Is Seidl's plan optimal for three particles with a Gaussian repulsion?

On a continuous line, the unit cells from x = 0 to 9 have constant densities ρ = A 0.2, B 0.3, C 0.5, D 0.9, E 0.5, F 0.2, G 0.2, H 0.1, J 0.1. Pairs at distance d repel with w = exp(−d²/9). V is the least mean repulsion of any plan, a joint distribution of the 3 positions with density ρ.

Bounds on V are rounded outwards (lower ones down, upper ones up), and percentages come from the printed numbers. Numbers after “at least” are rounded down, and those after “within” up, as is the constant κ.

With ∫xρ = 11.2 and ∫x²ρ = 52.600, the mean d² of a pair is at most (52.600 − 125.44/3) ≈ 10.79, which would need a fixed centre of mass. As w is falling and convex in d², V ≥ 0.904.

The running totals of ρ are 0.2, 0.5, 1, 1.9, 2.4, 2.6, 2.8, 2.9, 3. Seidl's plan puts particles where they reach t, t + 1 and t + 2, for t uniform in (0, 1), moving linearly through
t | positions | repulsion, at the unrounded positions
0 | 0, 3, 4.2 | 1.361
0.2 | 1, 3.22, 4.6 | 1.624
0.4 | 1.67, 3.44, 5 | 1.759
0.5 | 2, 3.56, 5.5 | 1.678
0.6 | 2.2, 3.67, 6 | 1.535
0.8 | 2.6, 3.89, 7 | 1.289
0.9 | 2.8, 4, 8 | 1.071
1 | 3, 4.2, 9 | 0.948
Integrating over t gives V ≤ 1.466708. The plan would be optimal if w were convex in d, but w is concave below d ≈ 2.12. The tangent at d = 3.37 stays under w down to 0, and using it on that stretch makes w convex and gives V ≥ 1.326840. The two differ because neighbours come within 1.20.

A plan on cell centres becomes a continuous one, with the same distances, when all particles slide together across their cells. This one gives V ≤ 1.481:
probability | cells | d | repulsion, rounded
0.2 | ADE | 3, 4, 1 | 0.368 + 0.169 + 0.895 = 1.432
0.1 | BDE | 2, 3, 1 | 0.641 + 0.368 + 0.895 = 1.904
0.1 | BDF | 2, 4, 2 | 0.641 + 0.169 + 0.641 = 1.451
0.1 | BEE | 3, 3, 0 | 0.368 + 0.368 + 1.000 = 1.736
0.1 | CCF | 0, 3, 3 | 1.000 + 0.368 + 0.368 = 1.736
0.2 | CDG | 1, 4, 3 | 0.895 + 0.169 + 0.368 = 1.432
0.1 | CDH | 1, 5, 4 | 0.895 + 0.062 + 0.169 = 1.126
0.1 | DDJ | 0, 5, 5 | 1.000 + 0.062 + 0.062 = 1.124

For a lower bound, take any plan and round each coordinate up or down at random, independently and without bias, to a mesh of spacing h. That adds a variance of h²/6 on average, so if w″ ≤ κ the repulsion rises by at most κh²/6 for each pair, or κh²/2 in all. Here w″ peaks at d² = 13.5, and κ = 0.0992 suffices. Whatever the plan, each cell's weight goes equally to its ends, giving node occupations m. So for any potential u on the nodes, the rounded plan costs at least the mesh bound, Σmu + min(repulsion − Σu), minimized over all their configurations. For h = 1, with an optimal u rounded:
x = 0, 1, 2, 3, 4, 5, 6, 7, 8, 9: m = 0.1, 0.25, 0.4, 0.7, 0.7, 0.35, 0.2, 0.15, 0.1, 0.05; u = 0.363, 0.76, 1.233, 1.528, 1.528, 1.224, 0.752, 0.363, 0.149, 0
Rounded down, Σmu is 3.5068 and the minimum is −2.0815, with particles at 2, 4 and 8.

Finer meshes, with upper bounds from sliding plans across cells of side h (the best of which stands for V in gap/V), give
h | nodes | mesh bound | κh²/2, rounded up | V ≥ | V ≤ | gap/V | time
1 | 10 | 1.425 | 0.050 | 1.375 | 1.481 | 7.3% | 0.01 s
1/2 | 19 | 1.4385 | 0.0124 | 1.4261 | 1.4537 | 1.9% | 0.01 s
1/4 | 37 | 1.4439 | 0.0031 | 1.4408 | 1.4479 | 0.49% | 0.03 s
1/8 | 73 | 1.44533 | 0.00078 | 1.44455 | 1.44627 | 0.12% | 0.08 s
1/16 | 145 | 1.44564 | 0.00020 | 1.44544 | 1.44589 | 0.031% | 0.4 s
1/32 | 289 | 1.445734 | 0.000049 | 1.445685 | 1.445796 | 0.0077% | 3 s

In the finest mesh plan, particles can coincide, and the centre of mass has variance 0.46, against 0.67 in Seidl's. A particle's mean distance to its nearest neighbour, by its cell, is (uncertified)
cell | A | B | C | D | E | F | G | H | J
Seidl's plan | 2.61 | 1.89 | 1.34 | 1.41 | 1.34 | 1.94 | 2.72 | 3.56 | 4.40
mesh plan | 3.31 | 2.13 | 0.91 | 0.96 | 0.81 | 2.16 | 3.33 | 4.02 | 4.50

The best of these bounds are 1.445685 ≤ V ≤ 1.445796, so Seidl's plan is too high by at least 1.4%. Changing the range in w = exp(−d²/s), and taking the better of the mesh h = 1/16 and the bounds from Seidl's plan:
s | V ≥ | V ≤ | Seidl's plan | which is
1 | 0.1642 | 0.1643 | 0.1643 | optimal, as the tangent at d = 1.13 leaves w unchanged at all its distances
4 | 0.87189 | 0.87250 | 0.87250 | within 0.070%, but not proved optimal
25 | 2.1480 | 2.1484 | 2.1989 | too high by at least 2.3%
81 | 2.6629 | 2.6631 | 2.7029 | too high by at least 1.4%